The hyperfine ground state of a vacancy with 30 nuclei

A spin 1/2, S₁, has H = Σ A S₁·I (model values, MHz) with 3 × ¹¹B (I = 3/2, A = 50), 3 × ¹¹B (I = 3/2, A = 30), 6 × ¹¹B (I = 3/2, A = 20), 3 × ¹¹B (I = 3/2, A = 10), 6 × ¹⁴N (I = 1, A = 6), 3 × ¹⁴N (I = 1, A = 5), 3 × ¹⁴N (I = 1, A = 4) and 3 × ¹¹B (I = 3/2, A = 1). Bound the lowest energy E₀.

Bounds are rounded outwards (lower ones down, upper ones up), term by term in the sums for δ. Errors come from the printed bounds.

E₀ is at least the sum of the minima of H's parts, and for spins a ≤ b a dot product lies between −a(b+1) and ab. Nucleus by nucleus, E₀ ≥ −3×50×(1/2)×(3/2 + 1) − 3×30×(1/2)×(3/2 + 1) − 6×20×(1/2)×(3/2 + 1) − 3×10×(1/2)×(3/2 + 1) − 6×6×(1/2)×(1 + 1) − 3×5×(1/2)×(1 + 1) − 3×4×(1/2)×(1 + 1) − 3×1×(1/2)×(3/2 + 1) = −554.25.

Call the groups' total spins S₂ to S₉. A star of bonds has no sign problem, so by Perron–Frobenius the ground state has each at its largest size, K = 3×3/2 = 9/2 for S₂, 3×3/2 = 9/2 for S₃, 6×3/2 = 9 for S₄, 3×3/2 = 9/2 for S₅, 6×1 = 6 for S₆, 3×1 = 3 for S₇, 3×1 = 3 for S₈ and 3×3/2 = 9/2 for S₉. Lieb–Mattis gives its total spin, S = |9/2 + 9/2 + 9 + 9/2 + 6 + 3 + 3 + 9/2 − 1/2| = 77/2. The collinear state gives E₀ ≤ −(1/2)×(50×9/2 + 30×9/2 + 20×9 + 10×9/2 + 6×6 + 5×3 + 4×3 + 1×9/2) = −326.25, and group by group E₀ ≥ −50×(1/2)×(9/2 + 1) − 30×(1/2)×(9/2 + 1) − 20×(1/2)×(9 + 1) − 10×(1/2)×(9/2 + 1) − 6×(1/2)×(6 + 1) − 5×(1/2)×(3 + 1) − 4×(1/2)×(3 + 1) − 1×(1/2)×(9/2 + 1) = −389.25.

Slice the couplings into nested layers, each with one coupling to a sum of spins S(…):
  20 S₁·S₂ ≥ −20×(1/2)×(9/2 + 1) = −55
  10 S₁·S(2,3) ≥ −10×(1/2)×(9 + 1) = −50
  10 S₁·S(2,3,4) ≥ −10×(1/2)×(18 + 1) = −95
  4 S₁·S(2,3,4,5) ≥ −4×(1/2)×(45/2 + 1) = −47
  S₁·S(2…6) ≥ −1×(1/2)×(57/2 + 1) = −14.75
  S₁·S(2…7) ≥ −1×(1/2)×(63/2 + 1) = −16.25
  3 S₁·S(2…8) ≥ −3×(1/2)×(69/2 + 1) = −53.25
  S₁·S(2…9) ≥ −1×(1/2)×(39 + 1) = −20
So E₀ ≥ −351.25.

For spin 1/2 and A > 0 the ground state has every group up and the central spin down, mixed with single flip-flops. Its energy is −ΣAK/2 − δ, where the secular equation reads δ = Σ A²K/(2ΣAK + 2δ − A). Here 2ΣAK = 1305 and A²K = 50²×9/2 = 11250, 30²×9/2 = 4050, 20²×9 = 3600, 10²×9/2 = 450, 6²×6 = 216, 5²×3 = 75, 4²×3 = 48, 1²×9/2 = 4.5. The right side falls with δ, so upper and lower bounds alternate, starting from half the largest A:
  δ ≤ 25 gives δ ≥ 11250/1305 + 4050/1325 + 3600/1335 + 450/1345 + 216/1349 + 75/1350 + 48/1351 + 4.5/1354 ≥ 8.62 + 3.05 + 2.69 + 0.33 + 0.16 + 0.05 + 0.03 + 0.003 = 14.933
  δ ≥ 14.933 gives δ ≤ 11250/1284.866 + 4050/1304.866 + 3600/1314.866 + 450/1324.866 + 216/1328.866 + 75/1329.866 + 48/1330.866 + 4.5/1333.866 ≤ 8.76 + 3.11 + 2.74 + 0.34 + 0.17 + 0.06 + 0.04 + 0.004 = 15.224
  δ ≤ 15.224 gives δ ≥ 11250/1285.448 + 4050/1305.448 + 3600/1315.448 + 450/1325.448 + 216/1329.448 + 75/1330.448 + 48/1331.448 + 4.5/1334.448 ≥ 8.751 + 3.102 + 2.736 + 0.339 + 0.162 + 0.056 + 0.036 + 0.003 = 15.185
  δ ≥ 15.185 gives δ ≤ 11250/1285.37 + 4050/1305.37 + 3600/1315.37 + 450/1325.37 + 216/1329.37 + 75/1330.37 + 48/1331.37 + 4.5/1334.37 ≤ 8.753 + 3.103 + 2.737 + 0.34 + 0.163 + 0.057 + 0.037 + 0.004 = 15.194
So E₀ ≥ −(1305/4 + 15.194) = −341.444, and E₀ ≤ −341.435.

From above, couple spins of sizes a and b to c (a ⊗ b → c), step by step. In a coupled state Sᵢ acts as gᵢS(X) (projection theorem), with g = 1 at first. Joining X to Y adds the energy G times the product S(X)·S(Y), where G = Σ A gᵢgⱼ over the bonds between them:
  Align S(2,3,4) to 18: g = 1/4 for spin 9/2 and 1/2 for spin 9.
  Align S(5…9) to 21: g = 1/7 for spin 3, 3/14 for spin 9/2 and 2/7 for spin 6.
  S₁ with S(2,3,4), 1/2 ⊗ 18 → 35/2: product (323.75 − 0.75 − 342)/2 = −9.5, G = 50×(1/4) + 30×(1/4) + 20×(1/2) = 30, energy −285; g scales by (0.75 − 9.5)/323.75 = −1/37 and 38/37.
  S(1,2,3,4) with S(5…9), 35/2 ⊗ 21 → 77/2: product (1520.75 − 323.75 − 462)/2 = 367.5, G = 10×(−1/37)×(3/14) + 6×(−1/37)×(2/7) + 5×(−1/37)×(1/7) + 4×(−1/37)×(1/7) + 1×(−1/37)×(3/14) = −75/518, energy −7875/148.
So E₀ ≤ −285 − 7875/148 < −338.20, with S = 77/2.

Diagonalizing 9 states certifies −341.4395 ≤ E₀ ≤ −341.4394 MHz. Measured from the upper end, and relative to the 15.1894 that it gains below the collinear state, the errors are 1401% for nuclei, 315% for groups, 65% for layers, 0.030% for δ's lower bound on E₀ and 21% for the coupled state. At total Sᶻ = 77/2, ⟨Sᶻ⟩ ≈ −0.477 for S₁, 4.487 for S₂, 4.495 for S₃, 8.996 for S₄, 4.500 for S₅, 6.000 for S₆, 3.000 for S₇, 3.000 for S₈ and 4.500 for S₉, which add up to it apart from rounding.